A bulk donor with spin–orbit coupling along one axis, in a Zeeman field

In effective atomic units, H = ½p² + 1.5σ_yp_z − 0.2σ_z − 1/r, with Pauli matrices σ. Enclose E, the second level with L_z = m = 0 and even parity under z → −z combined with σ_z, in the 3D continuum.

Bounds are rounded outwards (lower ones down, upper ones up). Gaps and percentages come from the printed numbers.

Without the attraction, H₀ has the lowest band ½p² − √((1.5p_z)² + 0.2²). At its minimum the spin makes an angle with the field whose cosine is 4/45, and the energy is E₀ = −1.5²/2 − 0.2²/4.5 ≈ −1.13389.

Giving 0.125p² to the attraction puts its second level in this sector, n = 2, at −0.125/0.25. Then the band of H₀ − 0.125p² starts at −1.5²/1.5 − 0.75·0.2²/4.5 = −113/75. Together, E ≥ −2.0067.

To prove E ≥ ε, show that H − ε has at most one negative eigenvalue. For a share t of the kinetic energy, write H − ε = [t(p² + λ²)/2 − 1/r] + W. The bracket is diagonal in the Sturmians, which are Coulomb functions with the common exponent λ and ⟨1/r⟩ = 1. Its entries are tλn − 1, with n = radial nodes + ℓ + 1, so only the first few are negative. If W ≥ 0, then W ≥ WP(PWP)⁻¹PW for any projector P (Aronszajn), and with P on a few Sturmians that leaves a finite matrix.

Now P takes all Sturmians with n ≤ N. The upper bound is Rayleigh–Ritz's in the same shells, with its own λ, and both are checked in interval arithmetic.
N | functions | λ | t | lower | upper | gap/binding | seconds, given λ
2 | 3 | 1.8 | 0.21 | −1.78 | −0.32 | 11 | 0.01
3 | 6 | 1.8 | 0.16 | −1.61 | −0.61 | 7.7 | 0.009
5 | 15 | 1.8 | 0.11 | −1.46 | −1.00 | 3.6 | 0.01
7 | 28 | 1.8 | 0.084 | −1.39 | −1.14 | 1.9 | 0.01
10 | 55 | 1.5 | 0.077 | −1.317 | −1.226 | 0.70 | 0.01
14 | 105 | 1.5 | 0.062 | −1.278 | −1.2533 | 0.19 | 0.02
20 | 210 | 1.5 | 0.056 | −1.2646 | −1.26225 | 0.018 | 0.05
28 | 406 | 1.5 | 0.056 | −1.263209 | −1.263167 | 3.2e-4 | 0.2
35 | 630 | 1.5 | 0.056 | −1.26318807 | −1.26318712 | 7.3e-6 | 0.4
With E₀ = −2041/1800, the binding energy obeys 0.12929823 ≤ E₀ − E ≤ 0.12929919, and relative gaps use its lower end. The earlier lower bound falls short of the best upper one by 575% (shared kinetic energy).

Keeping only the lowest angular momenta, at N = 20 and the same λ, with t searched afresh:
max ℓ | its weight in ψ at N = 35 (uncertified) | lower | upper
0 | 0.0674 | −1.76 | −0.32
1 | 0.0522 | −1.61 | −0.67
2 | 0.0590 | −1.53 | −0.94
3 | 0.0662 | −1.45 | −1.08
4 | 0.1067 | −1.41 | −1.15

The best Ritz function's moments (uncertified) are ⟨1/r⟩ ≈ 0.264, ⟨r⟩ ≈ 5.48, ⟨σ_yp_z⟩ ≈ −1.48 and ⟨σ_z⟩ ≈ 0.115.

Other levels, bounded the same way:
sector | level | lower | upper | level − E ≥ | ≤
m = 0, odd parity | 1 | −1.61661 | −1.61659 | −0.35343 | −0.35340
m = 1, even parity | 1 | −1.25933 | −1.25930 | 0.00385 | 0.00389
m = 1, odd parity | 1 | −1.25892 | −1.25889 | 0.00426 | 0.00430
m = 0, even parity | 1 | −1.65462 | −1.65461 | −0.39144 | −0.39142

Varying a factor on the coupling:
factor | E₀ | binding at least | at most
0.3 | −0.2000 | 0.15816 | 0.15818
0.7 | −0.5694 | 0.13893 | 0.13894
1 | −2041/1800 | 0.12929 | 0.12930
1.4 | −2.210 | 0.1250 | 0.1281